Electrons at fillings 1/4, 4/11 and 3/5 of a Landau level that is 75% n = 1 and 25% n = 0, near a weaker dielectric

Spin-polarized electrons on the infinite plane are confined to a Landau level that is 75% n = 1 and 25% n = 0, with ν particles per flux quantum. Lengths are in magnetic lengths ℓ, and energies in e²/ℓ. A half-space with 0.25 times the host's permittivity begins at distance 0.8, which gives each unit charge an image 0.6. The pair potential is v(r) = 1/r + 0.6/√(r² + 2.56), with transform v̂(k) = 2π(1 + 0.6 exp(−1.6k))/k. The level's form factor is F = 1 − (3/8)x, with x = k². We bound ε, the least interaction energy per particle less the uniform mean field, in this projected model.

Bounds are rounded outwards: lower ones and their terms down, and upper ones (the trial states' energies) up. Gaps and percentages come from the printed numbers.

The guiding centres Rⱼ have a structure factor s = ⟨|Σⱼ exp(ik·Rⱼ)|²⟩/N ≥ 0, averaged over angles and without the mean density's peak. Write x = k² and [f] = ∫s f exp(−x/2) dx. A particle has on average aₘ = 2ν − 2(−1)ᵐ + [Lₘ] ≥ 0 partners of relative angular momentum m, with Laguerre's Lₘ(x). The statistics make aₘ = 0 for even m. Pairs of holes can't be negative in number either, so aₘ ≥ 8 − 4/ν for odd m. With U = (1 − (3/8)x)² v̂/(4π), ε = ε₀ + [U]/2, where ε₀ = −½∫U exp(−x/2) dx = −0.54248, rounded down. Since s ≥ 0, any W ≤ U has [W] ≤ [U]. A certificate is a W whose moment the constraints bound from below. Interval arithmetic proves each inequality for all x > 0.

Those are the pair constraints. For three-fermion operators O, ⟨O†O + OO†⟩ ≥ 0 gives matrix conditions on the same unknowns. T2 is for a pair with odd m and a hole with angular momentum j about it, up to some m + j. Its diagonal is aₘ/4 + [ψ] ≥ 1, where ψ = 2(i!/(i + l)!) xˡ Lᵢ⁽ˡ⁾(x)² exp(−x/2), i = min(m, j) and l = |m − j|. T1 is for three particles, up to some total angular momentum, and starts with 3a₁ + a₃ ≥ 16 − 16/(3ν).

ν = 1/4. Use T2 for m = 1 and j = 2, with ψ = x(2 − x)² exp(−x/2).
W = 0.1714L₀ + 0.0845L₁ + 0.0618L₂ + 0.0055L₃ + 0.028ψ = 0.3232 − 0.2246x + 0.0783x²/2 − 0.0055x³/6 + 0.028ψ ≤ U

x | 0.5 | 1 | 2 | 4 | 7.2 | 11.5 | 15
U | 0.5572 | 0.2190 | 0.0235 | 0.0640 | 0.5429 | 1.622 | 2.765
W | 0.2451 | 0.1538 | 0.0233 | 0.0532 | 0.5424 | 1.616 | 2.708

So [W] = 0.3144 − 0.6464ν + 0.0775a₁ + 0.0055a₃ + 0.028(a₁/4 + [ψ] − 1), and ε ≥ −0.54248 + 0.07640 = −0.46608.

ν = 4/11. Use T2 for m = 1 and j = 2, with ψ = x(2 − x)² exp(−x/2). The optimum with pair constraints alone violates it, with a₁/4 + [ψ] = 0.971.
W = 0.1428L₀ + 0.064075L₁ + 0.0576L₂ + 0.0052L₃ + 0.0191ψ = 0.269675 − 0.194875x + 0.0732x²/2 − 0.0052x³/6 + 0.0191ψ ≤ U

x | 0.5 | 1 | 2.6 | 4 | 6.8 | 10.2 | 15
U | 0.5572 | 0.2190 | 0.0002 | 0.0640 | 0.4649 | 1.254 | 2.765
W | 0.1980 | 0.1221 | 0.0001 | 0.0617 | 0.4643 | 1.250 | 2.683

So [W] ≥ 0.09215 + 0.0437a₁ + 0.0191(a₁/4 + [ψ] − 1) + 0.0052(3a₁ + a₃ − 4/3), and ε ≥ −0.54248 + 0.04607 = −0.49641.

ν = 3/5.
W = 0.1392L₀ + 0.0568L₁ + 0.0647L₂ + 0.0108L₃ = 0.2715 − 0.2186x + 0.0971x²/2 − 0.0108x³/6 ≤ U

x | 0.5 | 1 | 2 | 2.8 | 4 | 7.2 | 10 | 15
U | 0.5572 | 0.2190 | 0.0235 | 0.0008 | 0.0640 | 0.5429 | 1.200 | 2.765
W | 0.1741 | 0.0997 | 0.0141 | 0.0005 | 0.0587 | 0.5426 | 1.141 | 1.841

So [W] ≥ 0.05613 + 0.0244(a₁ − 4/3) + 0.0108(3a₁ + a₃ − 64/9), and ε ≥ −0.54248 + 0.02806 = −0.51442.

Upper bounds come from Hartree–Fock states. Uniform occupation gives νε₀, and each density wave adds its direct energy less its exchange.

State | ν = 1/4 | ν = 4/11 | ν = 3/5
uniform occupation | −0.1356 | −0.1972 | −0.3254
stripes | −0.3775 (period 4.9) | −0.4165 (period 4.6) | −0.4648 (period 4.5)
triangular Wigner crystal | −0.4258 | −0.4455 | −0.4801 (of holes)
triangular crystal of 2-particle bubbles | −0.3568 | −0.4210 | −0.4696 (of holes)
triangular crystal of 3-particle bubbles | −0.2741 | −0.3768 | −0.4466 (of holes)

Optimized lower bounds follow, first from the pair constraints up to a given m, and last with one group of them left out.

Constraints | ν = 1/4 | ν = 4/11 | ν = 3/5 | Time
s ≥ 0 alone | −0.5425 | −0.5425 | −0.5425 | –
m ≤ 1 | −0.5425 | −0.5425 | −0.5425 | 0.05 s
m ≤ 3 | −0.4676 | −0.5020 | −0.5200 | 0.06 s
m ≤ 5 | −0.4622 | −0.4995 | −0.5169 | 0.07 s
m ≤ 7 | −0.4622 | −0.4995 | −0.5169 | 0.07 s
m ≤ 11 | −0.4617 | −0.4975 | −0.5158 | 0.1 s
m ≤ 15 | −0.4612 | −0.4972 | −0.5158 | 0.2 s
m ≤ 19 | −0.4611 | −0.4971 | −0.5158 | 0.1 s
pairs and T1 to 15 | −0.4611 | −0.4954 | −0.5128 | 0.4 s
pairs and T2 to 4 | −0.4611 | −0.4967 | −0.5158 | 0.3 s
pairs and T2 to 10 | −0.4590 | −0.4849 | −0.5067 | 0.6 s
pairs and T1 to 15 and T2 to 16 | −0.4543 | −0.4832 | −0.5058 | 2.2 s
m ≤ 19 without the statistics' zeros | −0.4617 | −0.5012 | −0.5197 | –
m ≤ 19 without aₘ ≥ 0 | −0.4960 | −0.5031 | −0.5158 | –
m ≤ 19 without hole pairs | – | – | −0.5177 | –

With gaps relative to the best trial state's gain over uniform occupation:
At ν = 1/4, −0.4543 ≤ ε ≤ −0.4258 (9.8%); T1 and T2 close 19% of the gap that pairs leave.
At ν = 4/11, −0.4832 ≤ ε ≤ −0.4455 (15%); T1 and T2 close 27% of the gap that pairs leave.
At ν = 3/5, −0.5058 ≤ ε ≤ −0.4801 (17%); T1 and T2 close 28% of the gap that pairs leave.

The first amplitudes at the relaxations' optima are uncertified, and 0 means under 0.0005.

m | 1 | 3 | 5 | 7
pseudopotential Vₘ | 0.662 | 0.455 | 0.353 | 0.300
ν = 1/4: aₘ with pair constraints | 0 | 0 | 0.60 | 5.27
with T1 and T2 | 0 | 0 | 2.34 | 0.95
in the best trial state | 0.06 | 0.54 | 1.42 | 1.78
ν = 4/11: aₘ with pair constraints | 0 | 1.10 | 4.73 | 0.67
with T1 and T2 | 0 | 2.13 | 2.21 | 1.13
in the best trial state | 0.41 | 1.70 | 2.13 | 1.38
ν = 3/5: aₘ with pair constraints | 1.33 | 2.70 | 4.21 | 1.42
with T1 and T2 | 1.42 | 3.07 | 2.77 | 2.13
in the best trial state | 1.72 | 2.67 | 2.74 | 2.19